Ground state of 5 logarithmic charges on the half-line x > −4 beside 2 fixed charges

5 classical unit charges move on the half-line x > −4, with the pair energy −ln|x − x′|. Each also has the energy U(x) = x − 5 ln|x + 4| − (3/2) ln|x|, from a uniform field, a charge 5 fixed at −4 and a charge 3/2 fixed at 0. Find the lowest energy E₀, and how many charges lie on each side of 0.

Bounds, including the cost of any other n, are rounded outwards (lower ones down, upper ones up). Gaps come from the printed bounds.

With the order fixed, and the number n of charges left of 0, every term is convex, so the energy lies above its tangent plane and a stationary point is that sector's minimum. Following Stieltjes, let y = Π(x − x_i). The force on x_i from the other mobile charges is y″/(2y′), and must equal U′ = 1 − 5/(x + 4) − (3/2)/x. So (x² + 4x)y″ + (−2x² + 5x + 12)y′ vanishes at all 5 zeros of y, and is a multiple of y. The leading power fixes the factor as −10x + λ, with λ still free.

Moving −10xy to the left leaves a tridiagonal eigenvalue problem for λ:
1 ↦ 10x
x ↦ 8x² + 5x + 12
x² ↦ 6x³ + 12x² + 32x
x³ ↦ 4x⁴ + 21x³ + 60x²
x⁴ ↦ 2x⁵ + 32x⁴ + 96x³
x⁵ ↦ 45x⁵ + 140x⁴
The leading minors of λ minus this matrix, by the three-term recursion, are
λ
λ² − 5λ − 120
λ³ − 17λ² − 316λ + 1440
λ⁴ − 38λ³ − 319λ² + 9876λ + 12960
λ⁵ − 70λ⁴ + 513λ³ + 26612λ² − 181728λ − 967680
λ⁶ − 115λ⁵ + 3383λ⁴ + 14167λ³ − 1289948λ² + 4444800λ + 39916800

The last has 6 real roots. Each gives a y with a different n, as isolating its zeros in interval arithmetic shows, so every sector is covered. Σx and E use the unrounded zeros.
λ | Σx | zeros | n | E, at least
−17.126 | 31.063 | 1.367, 3.167, 5.482, 8.466, 12.581 | 0 | −52.4383
−4.109 | 24.554 | −1.887, 2.257, 4.657, 7.69, 11.838 | 1 | −54.009719
9.191 | 17.904 | −2.287, −1.184, 3.608, 6.775, 10.992 | 2 | −52.8125
24.248 | 10.376 | −2.556, −1.658, −0.763, 5.474, 9.88 | 3 | −48.7873
41.579 | 1.711 | −2.764, −2.002, −1.228, −0.523, 8.228 | 4 | −41.6081
61.218 | −8.109 | −2.93, −2.271, −1.591, −0.936, −0.381 | 5 | −30.8227
Each sector attains its E, so −54.009719 ≤ E₀ ≤ −54.009718, with n = 1. Any other n costs at least 1.1 more. For n = 1, y ≈ x⁵ − 24.55x⁴ + 186.7x³ − 388.2x² − 618.2x + 1805.

Cluster bounds, for comparison. Averaging over all subsets of m charges, E is 20/(m(m − 1)) times the mean energy of a subset in the weaker field tU, with t = (m − 1)/4. The same equation gives a subset's minimum. The last column is the gap per pair, relative to the unit coupling.
m | t | best positions | minimum | factor | lower bound | gap
2 | 1/4 | −1.776, 8.135 | −5.82460 | 10 | −58.246 | 42%
3 | 1/2 | −1.844, 4.053, 10.112 | −16.89387 | 10/3 | −56.313 | 23%
4 | 3/4 | −1.873, 2.83, 6.288, 11.162 | −32.98529 | 5/3 | −54.976 | 9.7%